The saturation field of the spin-(1, ½, 1) Heisenberg trimerized chain with biquadratic exchange

Each cell n ∈ ℤ has spins aₙ, bₙ and cₙ of lengths 1, ½ and 1 (ħ = 1), and

H = H₀ − h Sᶻ_total, with H₀ = Σₙ [aₙ·bₙ + bₙ·cₙ + 2 cₙ·aₙ₊₁ + (cₙ·aₙ₊₁)²].

Bracket h_sat, the least h at which the polarized state is a ground state.

Bounds are rounded outwards (lower ones down, upper ones up), but values after ≈ are rounded to the nearest.

The polarized state has ⟨H₀⟩ = 2 × 1/2 + 2 × 1 + 1 = 4 per cell. A magnon (one spin lowered by a step) of momentum k costs an eigenvalue of h + T, where the Hermitian matrix T has

T_aa = −2.5, T_bb = −2, T_cc = −2.5, T_ab = 0.5√2, T_ac = 2 e^(−ik), T_bc = 0.5√2.

With u = cos k, det(h + T) = h³ − 7h² + 11.25h + 2u − 2. This is h(h − 2.5)(h − 4.5) at k = 0 and (h − 0.5)(h² − 6.5h + 8) at k = π. Over all k, the largest root in h occurs at k = π. Below it a magnon lowers the energy, so h_sat ≥ h₁ = (13 + √41)/4 ≈ 4.85078.

From above, H is the sum of the translates of

K = a₂·b₂ + b₁·c₁ + 2 c₁·a₂ + (c₁·a₂)² − h[aᶻ₂ + (1/2) (bᶻ₁ + bᶻ₂) + cᶻ₁],

whose polarized state lies below all its states with 1, 2, 3 and 4 magnons beyond h ≈ 4.850781, 3.763, 2.981 and 1.747 respectively (no larger number needs more than the highest of these), so h_sat ≤ 4.85079.

So 4.85078 ≤ h_sat ≤ 4.85079, which is within 0.00001 of h₁.

With coupling g on (cₙ·aₙ₊₁)², the cluster b₁…a₃ confirms each h₁ as h_sat to 0.00001:

g | h₁ | reached at
each of 0.25, 0.5, 1.5, 2 and 3 | (13 + √41)/4 ≈ 4.8508 | k = π